Bottom of the lowest band, from local energies, in a tetragonal lattice with space group P4nc

A particle in the infinite continuum has H = −∇² + V, where

V = −0.8 C₁ + 0.8 C₂ − 0.6 C₃
C₁ = sin 2z
C₂ = cos x cos z + cos y cos z
C₃ = sin 2x sin y − sin x sin 2y

The coordinates are the phases bᵢ·r of the cell's reciprocal basis, so ∇² = ∂x² + ∂y² + 0.25∂z², with energies in units of ħ²b₁²/2m. Reciprocal vectors G = (h, j, l) have integer entries, and |G|² = h² + j² + 0.25l². Bound the least energy E₀, which is measured from V's mean.

Bounds are rounded outwards (lower ones down, upper ones up). Percentages come from the printed numbers.

Term by term V ≥ −(0.8×1 + 0.8×2 + 0.6×2) = −3.6, and subdividing the cell proves V ≥ v = −2.08. To improve on E₀ ≥ −2.08, write H = (∇ + ∇S)†·(∇ + ∇S) + ε, with S real and periodic. Here ε = V + ∇²S − |∇S|² is the local energy of exp(−S). The first term is nonnegative and annihilates exp(−S), so min ε ≤ E₀ ≤ max ε (Barta).

Build S from C₁, C₂ and C₃. Each symmetrized wave C below has −∇²C = tC, so its coefficient in ∇Cᵢ·∇Cⱼ is that in CᵢCⱼ times (tᵢ + tⱼ − t)/2.

wave | t | size at most
C₁ | 1 | 1
C₂ | 1.25 | 2
C₃ | 5 | 2
C₄ = cos 2z | 1 | 1
C₅ = cos x sin z + cos y sin z | 1.25 | 2
C₆ = cos x cos y | 2 | 1
C₇ = cos x cos y cos 2z | 3 | 1
C₈ = cos x sin 3z + cos y sin 3z | 3.25 | 2
C₉ = cos 2x + cos 2y | 4 | 2
C₁₀ = cos 4z | 4 | 1
C₁₁ = cos 2x cos 2z + cos 2y cos 2z | 5 | 2
C₁₂ = sin 2x sin y sin 2z − sin x sin 2y sin 2z | 6 | 2
C₁₃ = cos 3x cos y + cos x cos 3y | 10 | 2
C₁₄ = sin 3x sin y cos z − sin x sin 3y cos z | 10.25 | 2
C₁₅ = cos 4x + cos 4y | 16 | 2
C₁₆ = cos 3x cos 3y | 18 | 1
C₁₇ = cos 4x cos 2y + cos 2x cos 4y | 20 | 2

C₁² = 1/2 − (1/2) C₁₀, so |∇C₁|² = 1/2 + (1/2) C₁₀
C₁C₂ = (1/2) C₅ + (1/2) C₈, so ∇C₁·∇C₂ = (1/4) C₅ − (1/4) C₈
C₁C₃ = C₁₂, so ∇C₁·∇C₃ = 0
C₂² = 1/2 + (1/2) C₄ + C₆ + C₇ + (1/4) C₉ + (1/4) C₁₁, so |∇C₂|² = 5/8 + (3/8) C₄ + (1/4) C₆ − (1/4) C₇ − (3/16) C₉ − (5/16) C₁₁
C₂C₃ = (1/2) C₁₄, so ∇C₂·∇C₃ = −C₁₄
C₃² = 1/2 − (1/2) C₆ − (1/4) C₉ + (1/2) C₁₃ − (1/4) C₁₅ − (1/2) C₁₆ + (1/4) C₁₇, so |∇C₃|² = 5/2 − 2 C₆ − (3/4) C₉ + (3/4) C₁₅ + 2 C₁₆ − (5/4) C₁₇

For S = s₁C₁ + s₂C₂ + s₃C₃, ε has mean −0.5 s₁² − 0.625 s₂² − 2.5 s₃², and its terms include C₁ times −0.8 − s₁, C₂ times 0.8 − 1.25 s₂ and C₃ times −0.6 − 5 s₃.

The coefficients −0.8, 0.64 and −0.12 would make ∇²S cancel V. Tuned for a term-by-term estimate, S = −0.16 C₁ + 0.34 C₂ − 0.12 C₃ gives
ε = −0.12105 − 0.64 C₁ + 0.375 C₂ − 0.04335 C₄ + 0.0272 C₅ − 0.0001 C₆ + 0.0289 C₇ − 0.0272 C₈ + 0.032475 C₉ − 0.0128 C₁₀ + 0.036125 C₁₁ − 0.0816 C₁₄ − 0.0108 C₁₅ − 0.0288 C₁₆ + 0.018 C₁₇.
The waves add up to at most 1.9708 in size, so E₀ ≥ −2.092, which is no better than v.

Tuned for the true minimum, S = −0.46 C₁ + 0.36 C₂ − 0.094 C₃ gives
ε = −0.20889 − 0.34 C₁ + 0.35 C₂ − 0.13 C₃ − 0.0486 C₄ + 0.0828 C₅ − 0.014728 C₆ + 0.0324 C₇ − 0.0828 C₈ + 0.030927 C₉ − 0.1058 C₁₀ + 0.0405 C₁₁ − 0.06768 C₁₄ − 0.006627 C₁₅ − 0.017672 C₁₆ + 0.011045 C₁₇.
At (0, 0, π), ε ≈ −0.912, and subdivision proves −0.944 ≤ ε ≤ 0.90 everywhere.

Since min ε is concave in S, it can be maximized numerically, and then proved by subdivision. The listed waves join S in order of their terms' sizes in the last ε above. The shortfall is measured from the upper end of −0.5610 ≤ E₀ ≤ −0.5609, which Ritz's method and a Schur complement give in 423 fully symmetric functions (the ground state is positive, so it has that symmetry).

waves in S | rounded coefficients of C₁, C₂, C₃ | E₀ ≥ | relative shortfall | time
C₁, C₂ and C₃ | −0.46, 0.36, −0.094 | −0.944 | 68% | 0.1 s
+ C₅, C₈ | −0.43, 0.42, −0.091 | −0.842 | 50% | 0.3 s
+ C₁₀, C₁₁, C₁₄ | −0.58, 0.51, −0.10 | −0.713 | 27% | 1.4 s
+ C₄, C₇, C₉, C₁₆, C₁₇ | −0.55, 0.51, −0.11 | −0.666 | 19% | 6.2 s
+ C₆, C₁₂, C₁₃, C₁₅ | −0.56, 0.54, −0.11 | −0.642 | 14% | 0.8 s
+ 17 more from the previous row's ε | −0.61, 0.56, −0.11 | −0.603 | 7.5% | 1.6 s

Add one wave to C₁, C₂ and C₃ and optimize again, for six of the 14 others. C₅ with a rounded coefficient of 0.038 gives E₀ ≥ −0.842 (removing 27% of the shortfall), C₈ with −0.020 gives −0.845 (26%), C₉ with −0.0080 gives −0.883 (16%), C₁₀ with −0.048 gives −0.881 (16%) and C₁₁ with 0.019 gives −0.811 (35%). C₁₄ removes little or nothing.

Second-order perturbation theory gives −0.8²×(1/2)/1 − 0.8²×(1/2)/1.25 − 0.6²×(1/2)/5 ≈ −0.6120, which is provably too low, by about 9.1% of |E₀|.